Choosing N-representability conditions beyond P, Q and G: two C–C π bonds and one C–H σ bond of fluoroacetylene with its C1–H bond stretched to 2.05 Å

Fluoroacetylene (C₂HF, SMILES C#CF, with its heavy atoms numbered from the left), with its C1–H bond stretched from 1.05 to 2.05 Å. It lies along z. Bond lengths in Å: C1–C2 1.19. We keep 6 electrons in 6 atom-centred combinations of RHF/6-31G* orbitals, and freeze the other 16. They are 1 = sp(C1→H), 2 = s(H), 3 = px(C1), 4 = px(C2), 5 = py(C1), 6 = py(C2).

H = Σ h_pq E_pq + ½ Σ (pq|rs)(E_pq E_rs − δ_qr E_ps), where E_pq = a_p†a_q + b_p†b_q, and a and b annihilate up and down electrons. Our bounds are for this finite model, defined by these rounded integrals, with h_pq = h_qp, (pq|rs) = (qp|rs) = (rs|pq) and all others zero. All energies are in millihartree.
h11 = −2560, h22 = −1614, h33 = −2418, h44 = −2108, h55 = −2418, h66 = −2108, h12 = −61, h34 = −191, h56 = −191
(11|11) = 683, (11|22) = 319, (11|33) = 559, (11|44) = 302, (11|55) = 559, (11|66) = 302, (22|22) = 675, (22|33) = 248, (22|44) = 162, (22|55) = 248, (22|66) = 162, (33|33) = 622, (33|44) = 365, (33|55) = 557, (33|66) = 354, (44|44) = 649, (44|55) = 354, (44|66) = 581, (55|55) = 622, (55|66) = 365, (66|66) = 649
(12|12) = 7, (13|13) = 70, (14|14) = 6, (15|15) = 70, (16|16) = 6, (23|23) = 1, (25|25) = 1, (34|34) = 7, (35|35) = 32, (36|36) = 1, (45|45) = 1, (46|46) = 34, (56|56) = 7
(11|12) = −12, (11|34) = −15, (11|56) = −15, (22|12) = −15, (22|34) = −3, (22|56) = −3, (33|12) = −15, (33|34) = −3, (33|56) = −3, (44|12) = −6, (44|34) = −4, (44|56) = −5, (55|12) = −15, (55|34) = −3, (55|56) = −3, (66|12) = −6, (66|34) = −5, (66|56) = −4
(12|34) = 1, (12|56) = 1, (13|14) = −11, (13|24) = 1, (15|16) = −11, (15|26) = 1, (34|56) = 5, (35|46) = 5, (36|45) = 1

How cheaply can we bound the energy E of the lowest singlet to within 0.4? The variational 2-RDM (two-electron reduced density matrix) lower bound, or bootstrap, is a semidefinite program. Its unknowns are the one- and two-body moments (expectation values), and it minimizes ⟨H⟩ under conditions that the true state meets. The moments that it finds, the minimizer, need not be those of any state. They can be taken real, and averaged over spin rotations and the changes of orbitals' signs that leave H unchanged. We start with the sum rules ⟨N⟩ = 6, ⟨E_pq N⟩ = 6⟨E_pq⟩ and ⟨S²⟩ = 0, and with ⟨O†O⟩ ≥ 0 for every O that removes two electrons (the P condition), adds two (Q) or moves one (G). At each step we try further conditions, going on to larger ones, up to a limit, if none gains much. We shortlist them by their results, and from that list keep the cheapest that meets the target, or else the cheapest that gains at least half as much as the best.

For orbital 1, say, α1 = a1†a1, β1 = b1†b1, α1′ = 1 − α1, n1 = E11, m1 = 2 − n1, q1 = n1 − 1, S1 is its spin, and s1 projects on single occupation. A configuration lists the number of electrons in each orbital. The upper bound comes from a trial state, here the lowest singlet eigenvector, at −8645.550. Its main configurations, with their weights rounded down, are 111111 31.3%, 111120 9.5%, 112011 9.5%, 110211 7.4%, 111102 7.4%, 201111 6.6%. Numbers are computed in floating point unless they are called proved. Proved bounds are rounded outwards. Unproved energies and gains can be off by 1 in their last digit, as we round them so that they add up. Working uses the printed numbers, an expectation value given without working uses the unrounded moments, and a 0 may be a small number rounded.

Step 1. P, Q and G give −8655.730, which leaves a gap of 10.180. We show a few of the moments, rounded, in units of 10⁻⁴. We mostly pick ones that differ a lot from the trial state's, or that a test below depends on.
moment | meaning | trial state | minimizer
q1 | excess electrons in sp(C1→H) | 1131 | 1254
s2 | s(H) singly occupied | 7755 | 7839
q1q2 | excess electrons in sp(C1→H) times excess electrons in s(H) | −2237 | −2195
S1·S3 | spin correlation of sp(C1→H) and px(C1) | 462 | 650
S1·S5 | spin correlation of sp(C1→H) and py(C1) | 462 | 650
E31² | a pair from sp(C1→H) to px(C1) | −62 | −175
E51² | a pair from sp(C1→H) to py(C1) | −62 | −175
Against the trial state, the minimizer changes the terms of H that move no electrons by −20.36. Among the others, it saves most on moving a pair from sp(C1→H) to px(C1) (−0.79), then a pair from sp(C1→H) to py(C1) (−0.79), then two electrons from sp(C1→H) to px(C1) and px(C2) (−0.64).

Erdahl's T1 condition is ⟨O†O + OO†⟩ ≥ 0 for any sum O of products of three annihilators. The three-body terms cancel. T2 is like T1, but for products of a creator followed by two annihilators. The negative eigenvalues of the whole T1 matrix, over spin orbitals, add up to −2677 in those units, with most weight on products of the orbitals 134 (7%), 156 (7%), 123 (6%) and 125 (6%). Those of T2 add up to −11976, led by 1†12 (4%), 2†12 (3%), 2†34 (2%) and 2†56 (2%).

To find the numbered tests, we scan thousands of simple inequalities at the minimizer, and pick a few that it breaks, favouring short ones with a large estimated gain. For contrast, we sometimes add one that it meets.

(1) The spin of s(H) can couple to sp(C1→H) only while that holds one electron, and S1·S2 is −¾ in a singlet and ¼ in a triplet. So S1·S2 ≥ −¾ s1.
⟨¾ s1 + S1·S2⟩ = ¾(7713) + (−5752) ≈ 33, so it holds. The trial state gives 131.

(2) X = q1 + q2, the electrons in sp(C1→H) and s(H) less 2, takes integer values, so X² ≥ X.
⟨X⟩ = ⟨q1 + q2⟩ = 1254 + (−1135) = 119
⟨X²⟩ = ⟨2 − s1 − s2 + 2 q1q2⟩ = 20000 − 7713 − 7839 + 2(−2195) = 58
⟨½X(X − 1)⟩ = ½(58) − ½(119) = −30.5, which is impossible. The trial state gives 10.7. Mixing in 30.5/41.2 ≈ 74% of the trial state would repair it, so alone it can close at most that much of the gap.

(3) This tests a diagonal element of T1 on sp(C1→H) and s(H), with u = a1a2b2, writing (u,v) for ⟨u†v + vu†⟩.
(u,u) = ⟨α1α2β2 + α1′α2′β2′⟩ = ⟨½ − ½ s2 + ½ q1q2⟩ = 5000 − ½(7839) + ½(−2195) = −17, which is impossible. The trial state gives 4.1.

T2′ extends T2 by letting each of its two squares add its own single annihilators, on any of the same orbitals, to O. Braces limit O to some orbitals. Three sets in braces give the orbitals for each of O's three factors. Doublet or quartet limits O to that spin. We can ask that a few orbitals have a positive reduced density matrix, with only the electron numbers and spins that the other orbitals can complete. Its higher moments are new unknowns, shared with any other condition on those orbitals.
A condition's cost is its number of Lagrange multipliers: one for an equation or inequality, and r(r + 1)/2 for each spin block with r rows, which makes 2034 for P, Q and G. Its least eigenvalue is that of its matrix at the current minimizer, in the moments' units, with a row for each distinct product of operators. Its gain is the rise in the bound when we add it and solve again. A density matrix has a row for each allowed state. Higher moments are chosen to make the least eigenvalue as large as possible, even where kept conditions share them.
To search for good orbitals for a type of condition, we estimate the gains of many choices, solve with up to three of the most promising, and list the best. Other candidates may just take the orbitals of a numbered test. In all we solve with 15 conditions, and list 7.
condition | cost | least eigenvalue | gain
(2) alone | 1 | – | 0.174
density matrix of {1,2} | 15 | −7.7 | 0.651
T1 on {1,2,3,4} | 220 | −106 | 2.994
quartet T2 on {1,2,3,5} | 300 | −115 | 2.871
T1 on {1}{1,2,3,6}{2,4,5,6} | 345 | −86 | 4.595
T2 on {1,2,3} | 423 | −72 | 0.692
T2′ on {1,2,4}†{1,3}{1,4} | 480 | −119 | 1.111
We keep T1 on {1,2,3,4}, and the gap falls to 7.186.

Step 2.
moment | meaning | trial state | minimizer
S1·S5 | spin correlation of sp(C1→H) and py(C1) | 462 | 642
S2·S6 | spin correlation of s(H) and py(C2) | 462 | 605
S5·S6 | spin correlation of py(C1) and py(C2) | −4566 | −4707
E51² | a pair from sp(C1→H) to py(C1) | −62 | −160
E51E61 | electrons from sp(C1→H) to py(C1) and from sp(C1→H) to py(C2) | 43 | 284

The negative eigenvalues of T1 add up to −1721, led by 156 (15%), 256 (10%), 125 (10%) and 145 (6%). Those of T2 add up to −8505, led by 1†12 (4%), 5†56 (4%), 2†12 (3%) and 5†15 (3%).

(4) This tests the spins and occupations of sp(C1→H), py(C1) and py(C2) with the T1 operators u = b1a5a6, v = a1b5a6 and w = a1a5b6.
(u,u) = ⟨β1α5α6 + β1′α5′α6′⟩ = ⟨¼ + ¼ q1q5 + ¼ q1q6 + ¼ q5q6 − ⅓ S1·S5 − ⅓ S1·S6 + ⅓ S5·S6⟩ = −1, which is already impossible
(v,v) = ⟨α1β5α6 + α1′β5′α6′⟩ = ⟨¼ + ¼ q1q5 + ¼ q1q6 + ¼ q5q6 − ⅓ S1·S5 + ⅓ S1·S6 − ⅓ S5·S6⟩ = 2719
(w,w) = ⟨α1α5β6 + α1′α5′β6′⟩ = ⟨¼ + ¼ q1q5 + ¼ q1q6 + ¼ q5q6 + ⅓ S1·S5 − ⅓ S1·S6 − ⅓ S5·S6⟩ = 3565
(u,v) = ⟨−a1†b5†b1a5⟩ = ⟨⅔ S1·S5⟩ = 428
(u,w) = ⟨−a1†b6†b1a6⟩ = ⟨⅔ S1·S6⟩ = −418
(v,w) = ⟨−a5†b6†b5a6⟩ = ⟨⅔ S5·S6⟩ = −3138
For O = 5u − 3v − 2w, (O,O) = 25(−1) + 9(2719) + 4(3565) − 30(428) − 20(−418) + 12(−3138) = −3430, which is impossible. The trial state gives 980.

(5) W = 5 S5·S6 − 3 S1·S5 vanishes unless py(C1) has an unpaired electron. If only orbital 6 has one too, W ≥ −15/4, and if only 1 has, W ≥ −¾. If both have, W is ½ in the quartet and −4 or 3 in the doublets. So W ≥ −4 s5.
⟨4 s5 + 5 S5·S6 − 3 S1·S5⟩ = 4(6282) + 5(−4707) − 3(642) = −333, which is impossible. The trial state gives 619.

(6) This tests the spins and occupations of sp(C1→H), py(C1) and py(C2) with the T2′ operators u = a5E51, v = E61a6 and w = m5a1.
(u,u) = ⟨½ − ½ q5 + ½ s5 − 2 S1·S5⟩ = 6751
(v,v) = ⟨½ + ½ q6 + ½ s6 − 2 S1·S6⟩ = 9294
(w,w) = ⟨2 − 2 q5 − s5⟩ = 13294
(u,v) = ⟨−¼ + ¼ q5 − ¼ q6 + ¼ q5q6 + S5·S6⟩ = −8003
(u,w) = ⟨1 − q5 − ½ s5⟩ = 6647
(v,w) = ⟨−½ + ½ q5 − ½ q6 + ½ q5q6⟩ = −6592
For O = 9u + 7v − w, (O,O) = 81(6751) + 49(9294) + 13294 + 126(−8003) − 18(6647) − 14(−6592) = −20205, which is impossible. The trial state gives 7246.

We solve with 16 conditions, and list 9.
condition | cost | least eigenvalue | gain
(6) with any coefficients | 6 | −155 | 1.325
density matrix of {1,5,6} | 105 | −11 | 2.358
(4) for every choice of orbitals | 120 | – | 1.617
quartet T2 on {1,5,6}†{1,5,6}{2,5,6} | 171 | −90 | 2.005
T1 on {1,2,5,6} | 220 | −119 | 3.208
quartet T2 on {1,2,5,6} | 300 | −97 | 2.080
T2′ on {1,2,5,6}†{1}{5,6} | 336 | −128 | 1.931
T1 on {1}{1,2,3,6}{2,4,5,6} | 345 | −97 | 2.743
T2 on {1,5,6} | 423 | −130 | 1.709
We keep the density matrix of {1,5,6}, and the gap falls to 4.828.

Step 3.
moment | meaning | trial state | minimizer
s3 | px(C1) singly occupied | 6209 | 6265
S3·S6 | spin correlation of px(C1) and py(C2) | −307 | −395
S4·S5 | spin correlation of px(C2) and py(C1) | −307 | −411
E51² | a pair from sp(C1→H) to py(C1) | −62 | −214
E63E54 | electrons from px(C1) to py(C2) and from px(C2) to py(C1) | 235 | 634

The negative eigenvalues of T1 add up to −1046, led by 156 (9%), 256 (8%), 344 (6%) and 334 (5%). Those of T2 add up to −4488, led by 2†56 (3%), 1†56 (3%), 1†12 (3%) and 2†12 (3%).

(7) This tests the amplitude for moving two electrons from px(C1) and px(C2) to py(C1) and py(C2) with the T1 operators u = a3b3a4, v = b3a5a6 and w = a3a5b6.
(u,u) = ⟨α3β3α4 + α3′β3′α4′⟩ = ⟨½ − ½ s3 + ½ q3q4⟩ = 5
(v,v) = ⟨β3α5α6 + β3′α5′α6′⟩ = ⟨¼ + ¼ q3q5 + ¼ q3q6 + ¼ q5q6 − ⅓ S3·S5 − ⅓ S3·S6 + ⅓ S5·S6⟩ = 47
(w,w) = ⟨α3α5β6 + α3′α5′β6′⟩ = ⟨¼ + ¼ q3q5 + ¼ q3q6 + ¼ q5q6 + ⅓ S3·S5 − ⅓ S3·S6 − ⅓ S5·S6⟩ = 3344
(u,v) = ⟨−a5†a6†a4a3⟩ = ⟨−⅙ E53E64 + ⅙ E63E54⟩ = 34
(u,w) = ⟨−a5†b6†b3a4⟩ = ⟨−⅙ E53E64 − ⅓ E63E54⟩ = −283
(v,w) = ⟨−a3†b6†b3a6⟩ = ⟨⅔ S3·S6⟩ = −263
For O = 17u − 5v + w, (O,O) = 289(5) + 25(47) + 3344 − 170(34) + 34(−283) − 10(−263) = −6808, which is impossible. The trial state gives 3171.

(8) An odd number of electrons in s(H), px(C1) and px(C2) leaves a net spin. With Y = 2 q1 + q2 − q3 − q4 and T = S2 + S3 + S4, Y + 2Tz is odd, so its square is at least 1, and averaging over rotations gives 3Y² + 4T² ≥ 3.
⟨Y²⟩ = ⟨7 − 4 s1 − s2 − s3 − s4 + 4 q1q2 − 4 q1q3 − 4 q1q4 − 2 q2q3 − 2 q2q4 + 2 q3q4⟩ = 2268
⟨T²⟩ = ⟨¾ s2 + ¾ s3 + ¾ s4 + 2 S2·S3 + 2 S2·S4 + 2 S3·S4⟩ = 5845
⟨3Y² + 4T² − 3⟩ = 3(2268) + 4(5845) − 30000 = 184, so it holds. The trial state gives 463.

We solve with 21 conditions, and list 9.
condition | cost | least eigenvalue | gain
(8) alone | 1 | – | 0.000
T1 on {3}{3,5}{4,6} | 24 | −23 | 0.310
T2 on {1,2} | 39 | 37 | 0.000
T2′ on {5,6}†{1,2}{1,2} | 139 | −36 | 0.258
T1 on {1,2,5,6} | 220 | −51 | 0.854
quartet T2 on {1,2,5,6} | 300 | −33 | 0.131
density matrix of {1,3,5,6} | 860 | −0.81 | 1.680
T1 on {1,2,4,5,6} | 875 | −52 | 0.913
T2 on {2,5,6}†{1,2,5}{1,2,6} | 1074 | −52 | 0.469
The last addition has cut the gain of quartet T2 on {1,2,5,6} from 2.080 to 0.131. We keep T1 on {1,2,5,6}, and the gap falls to 3.974.

Step 4.
moment | meaning | trial state | minimizer
S1·S4 | spin correlation of sp(C1→H) and px(C2) | −528 | −554
S3·S6 | spin correlation of px(C1) and py(C2) | −307 | −383
S4·S5 | spin correlation of px(C2) and py(C1) | −307 | −383
E64² | a pair from px(C2) to py(C2) | −164 | −383
E63E54 | electrons from px(C1) to py(C2) and from px(C2) to py(C1) | 235 | 564
Against the trial state, the minimizer changes the terms of H that move no electrons by −7.62. Among the others, it saves most on moving a pair from px(C2) to py(C2) (−0.74), then a pair from px(C1) to py(C1) (−0.70), then a pair from sp(C1→H) to px(C1) (−0.30).

The negative eigenvalues of T1 add up to −473, led by 156 (9%), 234 (9%), 134 (9%) and 256 (9%). Those of T2 add up to −2251, led by 1†12 (3%), 2†12 (3%), 6†45 (3%) and 5†56 (3%).

(9) This tests the amplitude for moving two electrons from px(C1) and px(C2) to py(C1) and py(C2) with the T1 operators u = a1a3a4 and v = a1a5a6.
(u,u) = ⟨α1α3α4 + α1′α3′α4′⟩ = ⟨¼ + ¼ q1q3 + ¼ q1q4 + ¼ q3q4 + ⅓ S1·S3 + ⅓ S1·S4 + ⅓ S3·S4⟩ = 2500 + ¼(−145) + ¼(144) + ¼(−3716) + ⅓(497) + ⅓(−554) + ⅓(−4592) ≈ 21.1
(v,v) = ⟨α1α5α6 + α1′α5′α6′⟩ = ⟨¼ + ¼ q1q5 + ¼ q1q6 + ¼ q5q6 + ⅓ S1·S5 + ⅓ S1·S6 + ⅓ S5·S6⟩ = 2500 + ¼(−151) + ¼(141) + ¼(−3715) + ⅓(494) + ⅓(−554) + ⅓(−4591) ≈ 18.4
(u,v) = ⟨a5†a6†a4a3⟩ = ⟨⅙ E53E64 − ⅙ E63E54⟩ = ⅙(383) − ⅙(564) ≈ −30
For O = u + v, (O,O) = 21.1 + 18.4 + 2(−30) = −20.5, which is impossible. The trial state gives 3.2.

We solve with 18 conditions, and list 8.
condition | cost | least eigenvalue | gain
(9) alone | 1 | – | 0.159
(9) with any coefficients | 3 | −11 | 0.160
quartet T2 on {1,2,3,4} | 300 | 10 | 0.000
T2′ on {3,4}†{3,4}{5,6} | 336 | −14 | 0.129
T2 on {1,2,3} | 423 | 18 | 0.000
density matrix of {1,3,5,6} | 860 | −0.58 | 1.109
T1 on {1,3,4,5,6} | 875 | −17 | 0.377
quartet T2 on {1,2,4,5}†{1,3,6}{2,4,5,6} | 990 | −14 | 0.492
We keep the density matrix of {1,3,5,6}, and the gap falls to 2.865.

Step 5.
moment | meaning | trial state | minimizer
S3·S6 | spin correlation of px(C1) and py(C2) | −307 | −353
S4·S6 | spin correlation of px(C2) and py(C2) | 281 | 328
E31² | a pair from sp(C1→H) to px(C1) | −62 | −130
E41E32 | electrons from sp(C1→H) to px(C2) and from s(H) to px(C1) | 157 | 297
E61E52 | electrons from sp(C1→H) to py(C2) and from s(H) to py(C1) | 157 | 278

The negative eigenvalues of T1 add up to −346, led by 134 (10%), 156 (8%), 234 (8%) and 344 (7%). Those of T2 add up to −1443, led by 3†34 (4%), 4†34 (4%), 2†34 (4%) and 3†45 (4%).

(10) This tests the amplitude for moving two electrons from sp(C1→H) and s(H) to px(C1) and px(C2) with the T1 operators u = a1a2b2, v = b2a3a4, w = b2a5a6 and x = a1b1a2.
(u,u) = ⟨α1α2β2 + α1′α2′β2′⟩ = ⟨½ − ½ s2 + ½ q1q2⟩ = 8
(v,v) = ⟨β2α3α4 + β2′α3′α4′⟩ = ⟨¼ + ¼ q2q3 + ¼ q2q4 + ¼ q3q4 − ⅓ S2·S3 − ⅓ S2·S4 + ⅓ S3·S4⟩ = 52
(w,w) = ⟨β2α5α6 + β2′α5′α6′⟩ = ⟨¼ + ¼ q2q5 + ¼ q2q6 + ¼ q5q6 − ⅓ S2·S5 − ⅓ S2·S6 + ⅓ S5·S6⟩ = 70
(x,x) = ⟨α1β1α2 + α1′β1′α2′⟩ = ⟨½ − ½ s1 + ½ q1q2⟩ = 17
(u,v) = ⟨a3†a4†a2a1⟩ = ⟨⅙ E31E42 − ⅙ E41E32⟩ = −17
(u,w) = ⟨a5†a6†a2a1⟩ = ⟨⅙ E51E62 − ⅙ E61E52⟩ = −18
(u,x) = ⟨b2†b1 − b2†b1α1 − b2†b1α2⟩ = ⟨−½ E21n2 + ½ E21m1⟩ = −3
(v,w) = ⟨a5†a6†a4a3⟩ = ⟨⅙ E53E64 − ⅙ E63E54⟩ = −22
(v,x) = 0
(w,x) = 0
For O = 6u + 3v + 2w + x, (O,O) = 36(8) + 9(52) + 4(70) + 17 + 36(−17) + 24(−18) + 12(−3) + 12(−22) + 6(0) + 4(0) = −291, which is impossible. The trial state gives 224. So alone it can close at most 291/515 ≈ 57% of the gap.

We solve with 28 conditions, and list 12. From a long list like this one we also drop some at random, but never the best of all.
condition | cost | least eigenvalue | gain
(10) alone | 1 | – | 0.066
(10) with any coefficients | 10 | −6.2 | 0.090
quartet T2 on {1,2,3,4} | 300 | 3.7 | 0.000
T2′ on {3,4}†{3,4,5}{3,4,5,6} | 819 | −15 | 0.106
quartet T2 on {2,3,5,6}†{1,4,5,6}{3,4,5,6} | 820 | −9.3 | 0.086
T1 on {2,3,4,5,6} | 875 | −16 | 0.183
quartet T2 on {1,2,4,5}†{1,3,6}{2,4,5,6} | 990 | −11 | 0.129
all of T1 | 2695 | −22 | 0.851
quartet T2 on {1,2,3,4,5}†{1,3,4,5,6}{2,3,4,5,6} | 2850 | −20 | 0.592
T2′ on {2,3,4,6} | 2928 | −24 | 0.733
T2′ on {2,3,4,5,6}†{4,5,6}{2,3,4,5,6} | 7705 | −39 | 0.824
T2 on {1,2,3,4,5}†{1,2,3,4,5,6}{1,2,3,4,5,6} | 19140 | −31 | 1.200
We keep all of T1, and the gap falls to 2.014.

Step 6.
moment | meaning | trial state | minimizer
S1·S3 | spin correlation of sp(C1→H) and px(C1) | 462 | 495
S1·S4 | spin correlation of sp(C1→H) and px(C2) | −528 | −567
S2·S4 | spin correlation of s(H) and px(C2) | 462 | 492
E31² | a pair from sp(C1→H) to px(C1) | −62 | −88
E43E65 | electrons from px(C1) to px(C2) and from py(C1) to py(C2) | 7378 | 7194

The negative eigenvalues of T2 add up to −495, led by 4†34 (6%), 3†34 (5%), 1†22 (5%) and 3†45 (5%).

condition | cost | least eigenvalue | gain
density matrices of {1,3,4,6} and {2,3,4,6} | 1720 | −0.23 | 1.096
quartet T2 | 4095 | −12 | 0.165
T2 on {1,2,3,4,5}†{1,2,3,4,5,6}{1,2,3,4,5,6} | 19140 | −17 | 0.568
all of T2 | 27531 | −22 | 1.379
We keep the density matrices of {1,3,4,6} and {2,3,4,6}, and the gap falls to 0.918.

Step 7.
moment | meaning | trial state | minimizer
q2 | excess electrons in s(H) | −1136 | −1113
S2·S3 | spin correlation of s(H) and px(C1) | −528 | −538
S4·S5 | spin correlation of px(C2) and py(C1) | −307 | −321
E21 | an electron from sp(C1→H) to s(H) | 7939 | 7923
E31² | a pair from sp(C1→H) to px(C1) | −62 | −80
Against the trial state, the minimizer changes the terms of H that move no electrons by −1.59. Among the others, it saves most on moving an electron from sp(C1→H) to s(H) (−0.23), then a pair from sp(C1→H) to px(C1) (−0.12), then two electrons from px(C1) and py(C1) to px(C2) and py(C2) (−0.09).

The negative eigenvalues of T2 add up to −451, led by 2†11 (8%), 1†22 (7%), 2†12 (7%) and 5†36 (4%).

condition | cost | least eigenvalue | gain
quartet T2 | 4095 | −10 | 0.066
T2 on {1,2,3,4,6} | 9150 | −12 | 0.052
all of T2′ | 30201 | −58 | 0.630
We keep all of T2′, and the gap falls to 0.288.

These seven additions cost 36021, and meet the target. Leaving out each addition in turn would lose 0.000, 0.000, 0.000, 0.233, 0.002, 0.347 and 0.630. So all of T1, the costliest that the target can spare, could now be dropped, which would save 2695 and leave a gap of 0.290. For comparison, P, Q and G would leave 2.517 with all of T1 at a cost of 2695, or 0.752 with all of T2′ at a cost of 30201.

For the conditions that we kept, the Lagrange multipliers write H as a constant plus terms with nonnegative expectation values (a sum-of-squares certificate, too long to print). Rounding them and the trial state, checking in exact arithmetic and rounding the result outwards proves −8645.838 ≤ E ≤ −8645.549.
Evaluating the certificate in the trial state shows where the remaining gap is, rounded so as to add up: 0.026 in P, 0.018 in Q, 0.084 in G, 0.012 in the density matrix of {1,3,5,6}, 0.006 in all of T1, 0.013 in the density matrices of {1,3,4,6} and {2,3,4,6} and 0.129 in all of T2′. The other conditions have under 0.001 each.